Density-matrix bounds for HPOH⁻ as P–O–H1 bends, (6e, 6o)

The model geometry is C1, with these bond lengths in Å: P–O 1.78; O–H1 0.96; P–H2 1.47. Angles: H1–O–P 103°, H2–P–O 98°. Dihedral: H1–O–P–H2 −90°. From there the angle P–O–H1 is set to θ = 75°, 90°, 105°, 120°, 135°, 150° and 165°, the two arms turning rigidly. At each point H is the Coulomb Hamiltonian of 6 electrons in the 6 natural orbitals of a singlet CASSCF/cc-pVDZ solution, with 10 inner orbitals kept full. This finite model is defined by its integrals in double precision, and its lower bounds say nothing about the continuum.

Orbitals at 105° (main atomic weights):
1: σ(P–H2); P 3p 45%, H2 1s 43%
2: σ(O–H1); O 2p 62%, H1 1s 27%
3: σ(P–O); O 2p 62%, P 3p 22%
4: σ*(P–O, P–H2); P 3p 42%, H2 1s 15%, O 2p 14%, non-valence 14%
5: σ*(O–H1); H1 1s 58%, O 2p 25%, non-valence 10%
6: σ*(P–H2); P 3p 52%, H2 1s 28%, non-valence 13%

E(θ) is H's lowest singlet eigenvalue, in millihartree (mEh) from −416.715 hartree. The correlation energy will mean its depth below the restricted Hartree–Fock solution of H that is reached from Φ, the closed-shell determinant of these orbitals with most weight in that state. How do the lower bounds hold up along this path, and do MP2 or coupled cluster fall below them?

Energy bounds are rounded outwards (lower ones down, upper ones up), and MP2, CCSD and CCSD(T) energies towards E. The bounds' gaps, and the percentages that follow, come from the printed numbers.

⟨H⟩ is linear in the one- and two-electron density matrices (the moments), so its minimum under conditions that every state obeys is a lower bound, here certified in interval arithmetic. The minimizing moments are called the optimum. With annihilators a, occupations n = a†a and their total N, ⟨B†B⟩ ≥ 0 for any linear combination B of monomials aa (D), a†a† (Q) or a†a (G). For aaa (T1) or a†aa (T2), the three-electron terms cancel in ⟨B†B + BB†⟩ ≥ 0. The moments are spin-invariant, and obey the sum rules ⟨X(N − 6)⟩ = ⟨XS_z⟩ = 0 for X = 1 or a†a.

Full CI gives the trial state Ψ, which is numerically exact, so the gaps below are the lower bounds' own slack.
θ | natural occupations | weight of Φ | correlation energy | E ≤
75° | 1.98 1.98 1.97 0.03 0.02 0.02 | 0.96 | 71.3 | −49.981
90° | 1.98 1.98 1.97 0.03 0.02 0.02 | 0.96 | 70.7 | −65.464
105° | 1.98 1.98 1.97 0.03 0.02 0.02 | 0.96 | 69.7 | −69.891
120° | 1.98 1.98 1.97 0.03 0.02 0.02 | 0.96 | 68.5 | −64.983
135° | 1.98 1.98 1.98 0.03 0.02 0.02 | 0.97 | 67.0 | −52.894
150° | 1.98 1.98 1.98 0.03 0.02 0.02 | 0.97 | 65.0 | −36.870
165° | 1.98 1.98 1.98 0.02 0.02 0.02 | 0.97 | 62.2 | −21.784

Lower bounds, with each gap as a share of the correlation energy:
θ | DQ | DQG | DQG+T1 | DQG+T1+T2
75° | −187.6 (193%) | −51.821 (2.6%) | −50.622 (0.90%) | −50.135 (0.22%)
90° | −197.4 (187%) | −67.391 (2.7%) | −66.058 (0.84%) | −65.598 (0.19%)
105° | −197.3 (183%) | −71.864 (2.8%) | −70.448 (0.80%) | −70.008 (0.17%)
120° | −189.0 (181%) | −66.962 (2.9%) | −65.509 (0.77%) | −65.087 (0.15%)
135° | −173.8 (180%) | −54.846 (2.9%) | −53.391 (0.74%) | −52.987 (0.14%)
150° | −154.1 (180%) | −38.754 (2.9%) | −37.331 (0.71%) | −36.955 (0.13%)
165° | −133.8 (180%) | −23.512 (2.8%) | −22.193 (0.66%) | −21.861 (0.12%)
mean seconds | 0.04 | 0.09 | 0.2 | 1.1

Next is the DQG optimum, uncertified. An eigenvalue is the least value of a condition's mean square over B with coefficients of norm 1 (– if above −10⁻⁵).
θ | DQG gap | largest difference from Ψ's occupations | T1 eigenvalue | T2 eigenvalue | gap closed by T1
75° | 1.840 | 0.0014 | −0.0024 | −0.0037 | 65%
90° | 1.927 | 0.0013 | −0.0026 | −0.0041 | 69%
105° | 1.973 | 0.0014 | −0.0028 | −0.0045 | 72%
120° | 1.979 | 0.0015 | −0.0028 | −0.0046 | 73%
135° | 1.952 | 0.0017 | −0.0028 | −0.0047 | 75%
150° | 1.884 | 0.0017 | −0.0029 | −0.0049 | 76%
165° | 1.728 | 0.0015 | −0.0029 | −0.0059 | 76%

At 105°, Ψ has the leading weights |222000⟩ 0.964, |202020⟩ 0.0064, |220200⟩ 0.0039 (digits are occupations of that point's natural orbitals, in order). The DQG optimum violates T1, for example on orbitals 2 [σ(O–H1)], 3 [σ(P–O)] and 5 [σ*(O–H1)]. Take B₁ = a₅↑a₃↓a₃↑ and B₂ = a₅↑a₃↓a₂↑ (braces are anticommutators).
rounded mean of | Ψ | DQG
{B₁†, B₁} = n₃↑n₃↓n₅↑ + (1−n₃↑)(1−n₃↓)(1−n₅↑) = 1 − n₃↑ − n₃↓ − n₅↑ + n₃↑n₃↓ + n₃↑n₅↑ + n₃↓n₅↑ | 0.0139 | 0.0126
{B₂†, B₂} = n₂↑n₃↓n₅↑ + (1−n₂↑)(1−n₃↓)(1−n₅↑) | 0.0019 | 0.0008
{B₁†, B₂} = [n₃↓n₅↑ − (1−n₃↓)(1−n₅↑)]a†₃↑a₂↑ = −(1 − n₃↓ − n₅↑)a†₃↑a₂↑ | 0.0045 | 0.0042
In the last column the cross term's size exceeds the Cauchy–Schwarz limit √(0.0126×0.0008) = 0.0032. For B = B₁ − 3B₂, ⟨B†B + BB†⟩ = 0.0126 + 9×0.0008 − 6×0.0042 = −0.0054, against 0.0040 in Ψ. Alone, this 2×2 block gives E ≥ −71.832, closing 1.6% of the gap.

That optimum also violates T2, for example on orbitals 2 [σ(O–H1)], 3 [σ(P–O)], 4 [σ*(P–O, P–H2)] and 5 [σ*(O–H1)]. Take B₁ = a†₄↑a₅↑a₃↑ and B₂ = a†₄↑a₅↑a₂↑.
rounded mean of | Ψ | DQG
{B₁†, B₁} = n₃↑(1−n₄↑)n₅↑ + (1−n₃↑)n₄↑(1−n₅↑) = n₄↑ − n₃↑n₄↑ + n₃↑n₅↑ − n₄↑n₅↑ | 0.01641 | 0.01342
{B₂†, B₂} = n₂↑(1−n₄↑)n₅↑ + (1−n₂↑)n₄↑(1−n₅↑) | 0.00323 | 0.00194
{B₁†, B₂} = [(1−n₄↑)n₅↑ − n₄↑(1−n₅↑)]a†₃↑a₂↑ = −(n₄↑ − n₅↑)a†₃↑a₂↑ | 0.00652 | 0.00570
In the last column the cross term's size exceeds the Cauchy–Schwarz limit √(0.01342×0.00194) = 0.00510. For B = B₁ − 2B₂, ⟨B†B + BB†⟩ = 0.01342 + 4×0.00194 − 4×0.00570 = −0.00162, against 0.00325 in Ψ. Alone, this 2×2 block gives E ≥ −71.842, closing 1.1% of the gap.

At 120°, where the DQG gap is largest in mEh, Ψ has the leading weights |222000⟩ 0.964, |202020⟩ 0.0061, |121101⟩ 0.0055. The DQG optimum violates T2, for example on orbitals 2 [σ(O–H1)], 3 [σ(P–O)], 4 [σ*(P–O, P–H2)] and 5 [σ*(O–H1)]. Take B₁ = a†₄↓a₅↑a₃↑, B₂ = a†₂↓a₃↑a₂↑ and B₃ = a†₄↓a₅↑a₂↑.
rounded mean of | Ψ | DQG
{B₁†, B₁} = n₃↑(1−n₄↓)n₅↑ + (1−n₃↑)n₄↓(1−n₅↑) = n₄↓ − n₃↑n₄↓ + n₃↑n₅↑ − n₄↓n₅↑ | 0.0131 | 0.0094
{B₂†, B₂} = n₂↑(1−n₂↓)n₃↑ + (1−n₂↑)n₂↓(1−n₃↑) | 0.0021 | 0.0023
{B₃†, B₃} = n₂↑(1−n₄↓)n₅↑ + (1−n₂↑)n₄↓(1−n₅↑) | 0.0023 | 0.0014
{B₁†, B₂} = −[n₃↑ + (1−n₃↑)]a†₂↓a†₅↑a₄↓a₂↑ = −a†₂↓a†₅↑a₄↓a₂↑ | −0.0014 | −0.0012
{B₁†, B₃} = [(1−n₄↓)n₅↑ − n₄↓(1−n₅↑)]a†₃↑a₂↑ = −(n₄↓ − n₅↑)a†₃↑a₂↑ | −0.0041 | −0.0040
{B₂†, B₃} = [n₂↑ + (1−n₂↑)]a†₃↑a†₄↓a₅↑a₂↓ = a†₃↑a†₄↓a₅↑a₂↓ | 0.0009 | 0.0020
For B = B₁ − B₂ + 2B₃, the last column gives ⟨B†B + BB†⟩ = 0.0094 + 0.0023 + 4×0.0014 + 2×0.0012 − 4×0.0040 − 4×0.0020 = −0.0043, against 0.0072 in Ψ. Alone, this 3×3 block gives E ≥ −66.939, closing 1.2% of the gap.

That optimum also violates T1, for example on orbitals 2 [σ(O–H1)], 3 [σ(P–O)], 4 [σ*(P–O, P–H2)] and 5 [σ*(O–H1)]. Take B₁ = a₄↑a₃↓a₂↑ and B₂ = a₅↑a₃↓a₂↑.
rounded mean of | Ψ | DQG
{B₁†, B₁} = n₂↑n₃↓n₄↑ + (1−n₂↑)(1−n₃↓)(1−n₄↑) = 1 − n₂↑ − n₃↓ − n₄↑ + n₂↑n₃↓ + n₂↑n₄↑ + n₃↓n₄↑ | 0.00721 | 0.00691
{B₂†, B₂} = n₂↑n₃↓n₅↑ + (1−n₂↑)(1−n₃↓)(1−n₅↑) | 0.00178 | 0.00082
{B₁†, B₂} = [n₂↑n₃↓ − (1−n₂↑)(1−n₃↓)]a†₄↑a₅↑ = −(1 − n₂↑ − n₃↓)a†₄↑a₅↑ | 0.00288 | 0.00292
In the last column the cross term's size exceeds the Cauchy–Schwarz limit √(0.00691×0.00082) = 0.00238. For B = B₁ − 2B₂, ⟨B†B + BB†⟩ = 0.00691 + 4×0.00082 − 4×0.00292 = −0.00149, against 0.00281 in Ψ. Alone, this 2×2 block gives E ≥ −66.951, closing 0.6% of the gap.

At 165°, Ψ has the leading weights |222000⟩ 0.969, |220200⟩ 0.0084, |202020⟩ 0.0065. The DQG optimum violates T2, for example on orbitals 1 [σ(P–O)], 2 [σ(O–H1)], 5 [σ*(O–H1)] and 6 [partly outer]. Take B₁ = a†₂↓a₂↑a₁↑ and B₂ = a†₆↓a₅↑a₂↑.
rounded mean of | Ψ | DQG
{B₁†, B₁} = n₁↑n₂↑(1−n₂↓) + (1−n₁↑)(1−n₂↑)n₂↓ = n₂↓ + n₁↑n₂↑ − n₁↑n₂↓ − n₂↑n₂↓ | 0.0020 | 0.0022
{B₂†, B₂} = n₂↑n₅↑(1−n₆↓) + (1−n₂↑)(1−n₅↑)n₆↓ | 0.0008 | −0.0001
{B₁†, B₂} = −[n₂↑ + (1−n₂↑)]a†₁↑a†₆↓a₅↑a₂↓ = −a†₁↑a†₆↓a₅↑a₂↓ | −0.0006 | −0.0020
The last column's −0.0001 for B₂ is already impossible, and the cross term makes it worse. For B = B₁ + B₂, ⟨B†B + BB†⟩ = 0.0022 − 0.0001 − 2×0.0020 = −0.0019, against 0.0016 in Ψ. Alone, this 2×2 block, the better of two tried, gives E ≥ −23.440, closing 4.2% of the gap.

MP2, CCSD (iterated from the CISD amplitudes) and CCSD(T) are floating-point values for the same H, on the restricted Hartree–Fock solution that Φ relaxes to.
θ | HOMO–LUMO gap (hartree) | MP2 | CCSD | CCSD(T)
75° | 0.99 | −34.2 | −49.823 | −49.846
90° | 0.99 | −49.0 | −65.324 | −65.346
105° | 0.99 | −53.3 | −69.758 | −69.784
120° | 0.99 | −48.5 | −64.851 | −64.883
135° | 0.99 | −36.7 | −52.762 | −52.799
150° | 0.99 | −21.3 | −36.740 | −36.781
165° | 0.99 | −7.1 | −21.666 | −21.706
All the values shown lie above the upper bounds, and so above E.

One point's lower bound and another's upper bound enclose E(165°) − E(105°), which the trial energies put at 48.107.
conditions | at least | at most | width over that
DQG | −23.512 − (−69.891) = 46.379 | −21.784 − (−71.864) = 50.08 | 7.7%
DQG+T1 | −22.193 − (−69.891) = 47.698 | −21.784 − (−70.448) = 48.664 | 2.0%
DQG+T1+T2 | −21.861 − (−69.891) = 48.03 | −21.784 − (−70.008) = 48.224 | 0.40%
DQG proves that 105° is the lowest of these points in this orbital space, whereas DQ cannot rule out 75°, 90°, 120°, 135°, 150° or 165°.